An acceptor in a cubic valence band

The Luttinger parameters are γ₁ = 1, γ₂ = 0.1 and γ₃ = 0.35. With spin-3/2 matrices J, in effective atomic units, H = 0.625p² − 0.1Σ_a p_a²J_a² − 0.35Σ_(a<b) p_ap_b(J_aJ_b + J_bJ_a) − 1/r. Enclose E, the lowest level with F_z = L_z + J_z ≡ 3/2 mod 4 and even parity, in the 3D continuum.

Bounds, including intermediate ones, are rounded outwards (lower ones down, upper ones up). Gaps and percentages come from the printed numbers.

The bands' inverse masses are 0.8 and 1.2 along [001], and 0.3 and 1.7 along [111]. The kinetic energy is ½p·Gp for a 12×12 matrix G, whose symmetric choice has eigenvalues −0.08681 (×4), 1.037 (×4), 1.85 (×2) and 2.25 (×2). The momenta commute, so −0.38iε_abc J_c + 0.33iε_abc J_c³ can be added to G_ab for free, which makes them 0.2957 (×4), 0.3080 (×4), 1.80125 (×2) and 2.99125 (×2).

The kinetic energy is at least 0.1475p², and the sector's lowest Coulomb level has n = 1, so E ≥ −1/(2·0.295·1²) ≥ −1.6950. From above, the trial function e^(−λr) with nℓ, m, spin = 1s, 0, 3/2 has ⟨H⟩ = 0.5λ² − λ, and λ = 1 gives E ≤ −0.5.

To prove E ≥ ε, show that H − ε has no negative eigenvalue. For a share t of the kinetic energy, write H − ε = [t(p² + λ²)/2 − 1/r] + W. The bracket is diagonal in the Sturmians, which are Coulomb functions with the common exponent λ and ⟨1/r⟩ = 1. Its entries are tλn − 1, with n = radial nodes + ℓ + 1, so only the first few are negative. W is a sum of squares ‖Xψ‖². Projecting each Xψ on a few Sturmians can only lower it, and leaves a finite matrix (Bazley–Fox).

Take t = 0.29, λ = 2.5 and ε = −0.9063, so that W = ½p·(G − 0.29)p + 0.00005. Drop the last term, which is positive. Let c₁ to c₈ be ψ's coefficients on (nℓ, m, spin) = (1s, 0, 3/2), (2s, 0, 3/2), (3s, 0, 3/2), (3d, 2, −1/2), (3d, 1, 1/2), (3d, 0, 3/2), (3d, −1, −3/2), (3d, −2, −1/2). The bracket is nonnegative on all others, and on these it gives
  −0.275c₁² + 0.45c₂² + 1.175c₃² + 1.175c₄² + 1.175c₅² + 1.175c₆² + 1.175c₇² + 1.175c₈².
Projected on n ≤ 2, the term in p·(G − t)p adds
  0.6656(c₁ − (√3/3)c₃ + (30√3/71)c₄ − 1.138c₅ + (20√6/213)c₆ − (50√3/213)c₈)²
  + 0.2200(c₄ − 0.007601c₅ + 1.298c₆ + 0.9001c₈)²
  + 0.1803(c₅ + 1.242c₆ − 1.501c₇ − 1.701c₈)²
  + 0.07809(c₆ − 0.5467c₇ − 0.4481c₈)²
  + 0.05555(c₇ + 1.163c₈)²
  + 0.04794(c₈)².
The sum has the diagonal 0.391, 0.450, 1.40, 1.75, 2.22, 1.94, 1.66, 2.12. Eliminating c₈ down to c₁ gives the pivots 2.12, 1.52, 1.85, 2.17, 1.52, 1.28, 0.450, 0.014. With no negative pivots, E ≥ −0.9063.

Now every square is projected on n ≤ N + 1 and ℓ ≤ max ℓ + 1. The upper bound is Rayleigh–Ritz's on n ≤ N, with its own λ, and both are checked in interval arithmetic.
N | max ℓ | functions | λ | t | lower | upper | gap/binding | seconds, given λ
1 | 0 | 1 | 2.5 | 0.28 | −0.91 | −0.50 | 0.57 | 0.08
2 | 1 | 2 | 2.4 | 0.29 | −0.88 | −0.50 | 0.53 | 0.09
3 | 2 | 8 | 2.4 | 0.26 | −0.759 | −0.688 | 0.099 | 0.09
5 | 4 | 29 | 3 | 0.16 | −0.731 | −0.7108 | 0.028 | 0.08
7 | 5 | 59 | 3 | 0.16 | −0.7227 | −0.7132 | 0.013 | 0.1
10 | 6 | 156 | 3 | 0.15 | −0.7189 | −0.71594 | 0.0041 | 0.2
14 | 7 | 268 | 4 | 0.089 | −0.71722 | −0.71622 | 0.0014 | 0.3
20 | 8 | 640 | 5 | 0.057 | −0.71664 | −0.71640 | 3.4e-4 | 2
The binding energy obeys 0.71640 ≤ −E ≤ 0.71664, and relative gaps use its lower end. The earlier lower bounds fall short of the best upper one by 137% (G's least eigenvalue) and 27% (the worked projection).

Keeping only the lowest angular momenta, at N = 14 and the same λ, with t searched afresh:
max ℓ | its weight in ψ at N = 20 (uncertified) | lower | upper
0 | 0.8455 | −0.93 | −0.49
2 | 0.1478 | −0.734 | −0.700
4 | 0.0060 | −0.7186 | −0.7141

The best Ritz function's moments (uncertified), with the first trial's in brackets, are ⟨1/r⟩ ≈ 1.43 (1.00), ⟨r⟩ ≈ 1.11 (1.50), ⟨p²⟩ ≈ 2.80 (1.00), ⟨J_z⟩ ≈ 1.30 (1.50) and ⟨J_z²⟩ ≈ 1.96 (2.25).

Other levels, bounded the same way:
sector | level | lower | upper | level − E ≥ | ≤
F_z ≡ 1/2 mod 4, even | 1 | −0.71697 | −0.71626 | −0.00057 | 0.00038
F_z ≡ 3/2 mod 4, odd | 1 | −0.27366 | −0.27357 | 0.44274 | 0.44307
F_z ≡ 1/2 mod 4, odd | 1 | −0.27366 | −0.27357 | 0.44274 | 0.44307

Varying a factor on γ₂ and γ₃:
factor | binding at least | at most
0.3 | 0.51293 | 0.51313
0.6 | 0.55731 | 0.55755
0.9 | 0.65801 | 0.65845
1 | 0.71640 | 0.71664